Deep tunnelling of CD₃ in tribromo(methyl)silane

The CD₃ group of tribromo(methyl)silane (SMILES C[Si](Br)(Br)Br) turns about its C–Si bond. In cm⁻¹, on 2π-periodic functions,

H = −2.62 d²/dφ² + V, V = 754(1 − cos 3φ)/2 + 4(1 − cos 6φ)/2.

V was fitted to MP2/def2-TZVP energies along a relaxed scan, and F = 2.62 comes from the reduced moment of inertia; the rounded numbers define H.

The ground state, of energy E₀, has period 2π/3. The lowest level whose state gains a phase exp(2πi/3) over that angle lies higher by δ. Bound δ without subtracting two energies. All claims are about this model, not about experiment.

Bounds on E₀, δ and the integrals M and R are rounded outwards (lower ones down, upper ones up), but the tabulated q± and ψ± to the nearest. Ratios, percentages and bounds on δ come from the printed numbers.

Put θ = 3φ, let ψ be the ground state, and write M = ∫ψ² dθ and R = ∫ψ⁻² dθ over one period. Write the other state as fψ, with f(θ + 2π) = exp(2πi/3)f(θ). Then δ = min 23.58∫ψ²|f′|²/∫ψ²|f|². Over any period f changes by √3|f|, so by Cauchy–Schwarz 3|f|² ≤ R∫ψ²|f′|², and δ ≥ 70.74/(MR). Since 4·4 < 754, V rises all the way from θ = 0 to π, and ψ falls. Now try f = 1 + (exp(2πi/3) − 1)t, with t(θ) = R⁻¹∫₀^θ ψ⁻². It has |f|² = 1 − 3t(1 − t), and ψ²t ≤ θ/R up to π, so ∫ψ²|f|² ≥ M − 3π²/R and δ ≤ 70.74/(MR − 3π²).

A rough E₀ is enough. With c = cos θ, exp(2.73c) has local energy 205.2606 − 312.6266c + 171.7394c² ≥ 62.9, which is Barta's lower bound. The state cos^10(θ/2) has ⟨c⟩ = 10/11 and energy 23.58·10²/76 + 754/22 + 4·21/(11·12) ≈ 31.03 + 34.27 + 0.64. So 62.9 ≤ E₀ ≤ 66.

Start at the barrier top with ψ = 1, ψ′ = 0, and follow ψ″ = qψ, q = (V − E₀)/23.58, into the well. By Sturm's comparison a larger q makes ψ larger. On 6 steps of 30°, use q₊ = (max V − 62.9)/23.58 or q₋ = (min V − 66)/23.58, with values of ψ± at each step's end:

θ | V | q₋ | q₊ | ψ₋ | ψ₊
180° to 150° | 754.0 to 704.5 | 27.08 | 29.31 | 7.66 | 8.54
150° to 120° | 704.5 to 568.5 | 21.31 | 27.21 | 90.9 | 133
120° to 90° | 568.5 to 381.0 | 13.36 | 21.44 | 696 | 1600
90° to 60° | 381.0 to 191.5 | 5.322 | 13.49 | 2960 | 12300
60° to 30° | 191.5 to 51.5 | −0.6146 | 5.454 | 6330 | 53000
30° to 0° | 51.5 to 0.0 | −2.799 | −0.4831 | held | 115000

The first entries are cosh(5.204π/6) and cosh(5.414π/6). ψ₋ is held constant from the step on which it would turn down, since the true ψ keeps rising. Integrating exactly, M ≤ 2∫ψ₊² ≤ 9.02×10⁹ and R ≤ 2∫ψ₋⁻² ≤ 0.385, which already proves δ ≥ 2.03×10⁻⁸ cm⁻¹. The table refines the steps, and its starred rows use 65.776 ≤ E₀ ≤ 65.777, from 13 plane waves and a Schur complement.

steps | M | R | δ | upper/lower | time
6 | [6.94×10⁷, 9.02×10⁹] | [0.369, 0.385] | [2.03×10⁻⁸, 2.77×10⁻⁶] | 140 | 1 ms
20 | [4.45×10⁸, 2.03×10⁹] | [0.3698, 0.3725] | [9.35×10⁻⁸, 4.30×10⁻⁷] | 4.6 | 2 ms
100 | [7.93×10⁸, 1.17×10⁹] | [0.3701, 0.3713] | [1.62×10⁻⁷, 2.42×10⁻⁷] | 1.49 | 10 ms
500 | [8.88×10⁸, 1.05×10⁹] | [0.37025, 0.37116] | [1.81×10⁻⁷, 2.16×10⁻⁷] | 1.19 | 40 ms
2500 | [9.09×10⁸, 1.03×10⁹] | [0.37027, 0.37114] | [1.85×10⁻⁷, 2.11×10⁻⁷] | 1.14 | 200 ms
2500* | [9.15×10⁸, 9.27×10⁸] | [0.371059, 0.371072] | [2.056×10⁻⁷, 2.084×10⁻⁷] | 1.014 | 200 ms
20000* | [9.204×10⁸, 9.218×10⁸] | [0.3710642, 0.3710661] | [2.0681×10⁻⁷, 2.0713×10⁻⁷] | 1.0015 | 1.5 s

At 2500 steps the rough E₀ accounts for 89% of ln(upper/lower). In the end E₀ is known to 0.001 cm⁻¹ and δ to 3.2×10⁻¹⁰, or 0.15% of itself; subtraction would need both levels to 12 digits (uncertified, it gives 2.0697×10⁻⁷). Half a tunnelling period of the CD₃ group in tribromo(methyl)silane is about 8.1×10⁻⁵ s. Mathieu's deep-well formula 141.48·√(2/π)·s^(3/4)·exp(−4√s), with s = 754/23.58 ≈ 31.9763 and the term 4(1 − cos 6φ)/2 ignored, gives 2.28×10⁻⁷, or 1.10 times the lower bound.

Gaps and ratios use the printed bounds unless stated. Intermediate decimals and uncertified values are each rounded from full precision. The final bounds are the row with 20000 steps, and the worked staircase is the first row.